Smearing bounds for an electron gas in two bands

Point charges Z fill space on a rigid background of charge density −3/(4πr_s³), with Coulomb forces, in Hartree units. We bound the ground-state energy per particle, ε, at r_s = 0.2, 2, 6 and 60.

Species | Fixed share | Z | Principal masses | Statistics
A | 0.6 | 1 | 1, 1, 5 | Fermi, six flavours
B | 0.4 | 1 | 5, 5, 10 | Fermi, four flavours

Bounds are rounded outwards (lower ones down, upper ones up) unless marked ≈, and each species' trial energy is rounded up. Gaps come from the printed numbers.

Following Lieb and Narnhofer, smear each charge over a radius R, with a share Q(y) of it within yR. By Newton's theorem that lowers the repulsion, and with the self-energies Z²α/R added the electrostatic energy is positive. Here α = (1 + ∫₀¹Q²/y² dy)/2. The background costs ZβR²/(2r_s³) more, with β = ∫₀¹y² dQ. The best R = r_s∛(Zα/β) bounds the potential energy by −cZ^(5/3)/r_s, where c = (3/2)∛(α²β).

(a) The density ∝ y³(1 − y²)³ has Q = 20y⁶ − 45y⁸ + 36y¹⁰ − 10y¹², so Q²/y² = 400y¹⁰ − 1800y¹² + 3465y¹⁴ − 3640y¹⁶ + 2196y¹⁸ − 720y²⁰ + 100y²². Then 2α = 1 + 400/11 − 1800/13 + 231 − 3640/17 + 2196/19 − 240/7 + 100/23 = 10600704/7436429, and β = 15 − 36 + 30 − 60/7 = 3/7. So ∛(α/β) = 1.185 and c ≤ 0.9024.

(b) The density ∝ y²(1 + 4y)(1 − y⁴) has Q = (9/16)y⁵ + (15/8)y⁶ − (5/16)y⁹ − (9/8)y¹⁰, so Q²/y² = (81/256)y⁸ + (135/64)y⁹ + (225/64)y¹⁰ − (45/128)y¹² − (39/16)y¹³ − (135/32)y¹⁴ + (25/256)y¹⁶ + (45/64)y¹⁷ + (81/64)y¹⁸. Then 2α = 1 + 9/256 + 27/128 + 225/704 − 45/1664 − 39/224 − 9/32 + 25/4352 + 5/128 + 81/1216 = 12360917/10346336, and β = 45/112 + 45/32 − 45/176 − 15/16 = 1515/2464. So ∛(α/β) = 0.9904 and c ≤ 0.9048.

(c) The density ∝ (1 + 4y²)(1 − y²) has Q = (35/38)y³ + (63/38)y⁵ − (30/19)y⁷, so Q²/y² = (1225/1444)y⁴ + (2205/722)y⁶ − (231/1444)y⁸ − (1890/361)y¹⁰ + (900/361)y¹². Then 2α = 1 + 245/1444 + 315/722 − 77/4332 − 1890/3971 + 900/4693 = 201950/154869, and β = 21/38 + 45/38 − 70/57 = 29/57. So ∛(α/β) = 1.086 and c ≤ 0.9004.

The uniform ball has α = β = 3/5 and c = 9/10, the best of these. Ideal Fermi seas, with the masses' geometric mean, bound the kinetic energy by (0.6 × 0.22099 + 0.4 × 0.059986)/r_s² ≈ 0.15659/r_s². From above, fermions take the best of a Fermi sea, a polarized one and a polarized determinant of Gaussians on a bcc lattice. The species are either mixed but independent, or apart in neutral domains, and the table has each one's energy per particle.

r_s | 0.2 | 2 | 6 | 60
ε ≥, (a) | −0.598 | −0.4121 | −0.1461 | −0.01500
ε ≥, (b) | −0.610 | −0.4133 | −0.1465 | −0.01504
ε ≥, (c) | −0.588 | −0.4111 | −0.1458 | −0.01497
ε ≥, uniform balls | −0.586 | −0.4109 | −0.1457 | −0.01496
A mixed | 4.257 (sea) | −0.0715 (sea) | −0.0587 (crystal) | −0.01045 (crystal)
B mixed | 0.174 (sea) | −0.1938 (crystal) | −0.0836 (crystal) | −0.01016 (crystal)
ε ≤, mixed | 2.624 | −0.1204 | −0.0686 | −0.01033
A apart | 6.263 (sea) | −0.0726 (sea) | −0.0625 (polarized) | −0.01216 (crystal)
B apart | 0.964 (sea) | −0.2329 (crystal) | −0.1075 (crystal) | −0.01361 (crystal)
ε ≤, apart | 4.144 | −0.1367 | −0.0805 | −0.01274
best gap/(0.9/r_s) | 71% | 61% | 43% | 15%